Quantum Max Cut on a graph with 7 vertices and 9 edges

On 7 qubits, hᵢⱼ = (1 − SWAPᵢⱼ)/2 projects on a singlet. Bound the top eigenvalue λ of Σ hᵢⱼ over the 9 edges 1–2, 1–4, 2–3, 3–4, 3–5, 4–5, 5–6, 5–7, 6–7.

Bounds are rounded outwards (lower ones down, upper ones up). Percentages come from the printed bounds, and the share of λ that the matching achieves is rounded down.

Any state's score bounds λ from below. A maximum cut, {1,3,6,7} | {2,4,5}, misses 4–5, 6–7, and scores 7/2 as a product state. Singlets on the matching 1–4, 3–5, 6–7 leave 1/4 on the other edges, and score 3 + 6/4 = 4.5.

From above, a star of d edges has Σh ≤ (d+1)/2, so the positive parts of 2⟨h⟩ − 1 form a fractional matching. Its dual, yᵢ + yⱼ ≥ 1 with y = 1/2 on every vertex, gives λ ≤ (9 + 3.5)/2 = 6.25.

Squares of Hermitian operators are nonnegative, and expand by h² = h and {hᵢⱼ, hᵢₖ} = (hᵢⱼ + hᵢₖ − hⱼₖ)/2. Images are under the 4 symmetries generated by (1 2)(3 4) and (6 7).
  (4 − 2h₁₂ − 3h₁₄)² = 16 − 9h₁₂ − 12h₁₄ − 3h₂₄, weight 7, 2 images
  (4 − 3h₁₄ − h₃₄ − 2h₄₅)² = 16 − 10.5h₁₄ − 4.5h₃₄ − 8h₄₅ − 1.5h₁₃ − 3h₁₅ − h₃₅, weight 4, 2 images
  (3 − 2(h₃₄ + h₃₅ + h₄₅))² = 9 − 6(h₃₄ + h₃₅ + h₄₅), weight 15
  (3 − 2(h₅₆ + h₅₇ + h₆₇))² = 9 − 6(h₅₆ + h₅₇ + h₆₇), weight 21
The weighted sum is ≥ 0, with constant 2×7×16 + 2×4×16 + 15×9 + 21×9 = 676. Dropping non-edges, each coefficient of −h should reach 126:
  1–2: 2×7×9 = 126
  1–4, 2–3: 7×12 + 4×10.5 = 126
  3–4: 2×4×4.5 + 15×6 = 126
  3–5, 4–5: 4×1 + 4×8 + 15×6 = 126
  5–6, 5–7: 21×6 = 126
  6–7: 21×6 = 126
So λ ≤ 676/126 < 5.3651.

Diagonalization certifies 5.08870 ≤ λ ≤ 5.08871. Measured from the lower end, the stars are 23% off and these squares 5.4%. At level k of a hierarchy, a semidefinite program finds the best sum of squares of degree-k polynomials in Paulis or swaps:
  Pauli level 1 (10 moments): λ ≤ 6.6533, 31% off
  swap level 1 (47 moments): λ ≤ 5.1141, 0.50% off
  Pauli level 2 (47 moments): λ ≤ 5.0955, 0.13% off
  swap level 2 (81 moments, 0.5 s): λ ≤ 5.08871, <0.001% off

Uncertified ⟨h⟩ at swap level 1 (in brackets, the top eigenstate), for one edge of each symmetry class: 0.65 (0.64) on 1–2, 0.79 (0.79) on 1–4, 0.59 (0.64) on 3–4, 0.39 (0.36) on 3–5, 0.45 (0.25) on 5–6, 0.59 (1.00) on 6–7. The relaxation puts 7.575 on the 21 pairs within {1…7}, where a total spin ≥ 1/2 allows (7 − 1)(7 + 3)/8 = 7.5. That constraint alone gains almost nothing. Summed before rounding, the relaxation puts 3.614 on 1–2, 1–4, 2–3, 3–4, 3–5, 4–5, whose top eigenvalue is ≈ 3.589. That constraint alone gives 5.08871, closing over 99% of the gap.

Total spin 7/2 scores 0. For each lower total spin S, the top eigenvalue, and its bound from swap level 1 with ⟨hS²⟩ = S(S+1)⟨h⟩ imposed:
  S = 5/2, irrep [6,1], dimension 7 − 1 = 6: x/2 ≈ 2.582, where x³ − 8x² + 16x − 7 = 0; bound 2.584
  S = 3/2, irrep [5,2], dimension 21 − 7 = 14: x/2 ≈ 4.286, where x⁴ − 23x³ + 190x² − 665x + 827 = 0; bound 4.334
  S = 1/2, irrep [4,3], dimension 35 − 21 = 14: x/2 ≈ 5.089, where x³ − 23x² + 170x − 402 = 0; bound 5.113
Only S = 1/2 has a bound reaching λ.

By the printed squares alone, the matching achieves 4.5/5.3651 ≥ 83.8% of λ.